A waveguide of width 3 with two bulges

x | 0 | 3 | 4 | 7 | 8 | 14 | 17
ceiling | 3 | 4 | 1 | 4 | 3 | 2 | 3
floor | 0 | 0 | 0 | 0 | 0 | 0 | 0

Two hard walls run straight between these heights, and level beyond them. Bound the eigenvalues λₙ of −∇² below the continuum.

Bounds are rounded outwards (lower ones down, upper ones up), and all levels with the potential V are rounded down. Gaps and percentages come from the printed numbers.

The continuum's edge is π²/9 = 1.096623. A cross-section of width w costs at least V = π²/w², so the lowest level of −f″ + Vf is a lower bound. Trial states f(x) times the local transverse ground state instead see W = V + (π²(a² + ab + b²)/3 + (a − b)²/4)/w², where a and b are the floor's and ceiling's slopes. So every level of −f″ + Wf is an upper bound (Born–Huang).

x | w | a, b | Ww²
0 to 3 | 3 to 4 | 0, 1/3 | 28π²/27 + 1/36 = 10.26
3 to 4 | 4 to 1 | 0, −3 | 4π² + 9/4 = 41.73
4 to 7 | 1 to 4 | 0, 1 | 4π²/3 + 1/4 = 13.41
7 to 8 | 4 to 3 | 0, −1 | 4π²/3 + 1/4 = 13.41
8 to 14 | 3 to 2 | 0, −1/6 | 109π²/108 + 1/144 = 9.968
14 to 17 | 2 to 3 | 0, 1/3 | 28π²/27 + 1/36 = 10.26

At the energy edge − κ², the solution that decays on the left starts with f′/f = κ. By Sturm, a level lies lower exactly if f has a node or ends with f′/f < −κ. In unit steps, integrate with each step's least V at κ = 0.41, and with its largest W at κ = 0. The integration carries unrounded values.

to x | w there | least V | f′/f | largest W | f′/f
1 | 10/3 | 0.888 | 0.261 | 1.140 | 0.043
2 | 11/3 | 0.734 | 0.041 | 0.924 | −0.134
3 | 4 | 0.617 | −0.294 | 0.763 | −0.602
4 | 1 | 0.617 | −0.957 | 41.728 | 6.4
5 | 2 | 2.467 | 0.264 | 13.409 | 3.511
6 | 3 | 1.097 | 0.338 | 3.352 | 1.563
7 | 4 | 0.617 | −0.007 | 1.490 | 0.801
8 | 3 | 0.617 | −0.359 | 1.490 | 0.672
9 | 17/6 | 1.097 | −0.303 | 1.242 | 0.494
10 | 8/3 | 1.229 | −0.040 | 1.402 | 0.532
11 | 5/2 | 1.388 | 0.373 | 1.595 | 0.659
12 | 7/3 | 1.579 | 0.697 | 1.831 | 0.818
13 | 13/6 | 1.813 | 0.899 | 2.123 | 0.985
14 | 2 | 2.102 | 1.061 | 2.492 | 1.161
15 | 7/3 | 1.813 | 0.958 | 2.566 | 1.207
16 | 8/3 | 1.388 | 0.740 | 1.885 | 0.935
17 | 3 | 1.097 | 0.529 | 1.443 | 0.677

The first ends above −0.41 with no node, so no level is below 0.9285. The second fails to show binding. These and finer steps give these levels, where with V only the first is a bound:

step | levels with V | with W
1 | 0.9323, 1.0345 | unbound
1/4 | 1.0412 | unbound
1/32 | 1.0643 | unbound

Cutting off a lead 1.5 widths down with a Robin wall of coefficient κ leaves a tail that costs at least its threshold minus κ². So λₙ is at least the smaller of that and the cut region's n-th level, which finite elements bound by Lehmann–Goerisch. The same functions, with tails that decay at the rate κ, give upper bounds. Binding is the edge minus the upper bound.

n | κ | lower | upper | binding/edge | gap/binding
1 | 0.02054 | 1.096191 | 1.096200 | 0.039% | 2.1%

Neumann cuts at x = 0 and 17 leave level 2 at or above 1.297, so exactly one level lies below the edge.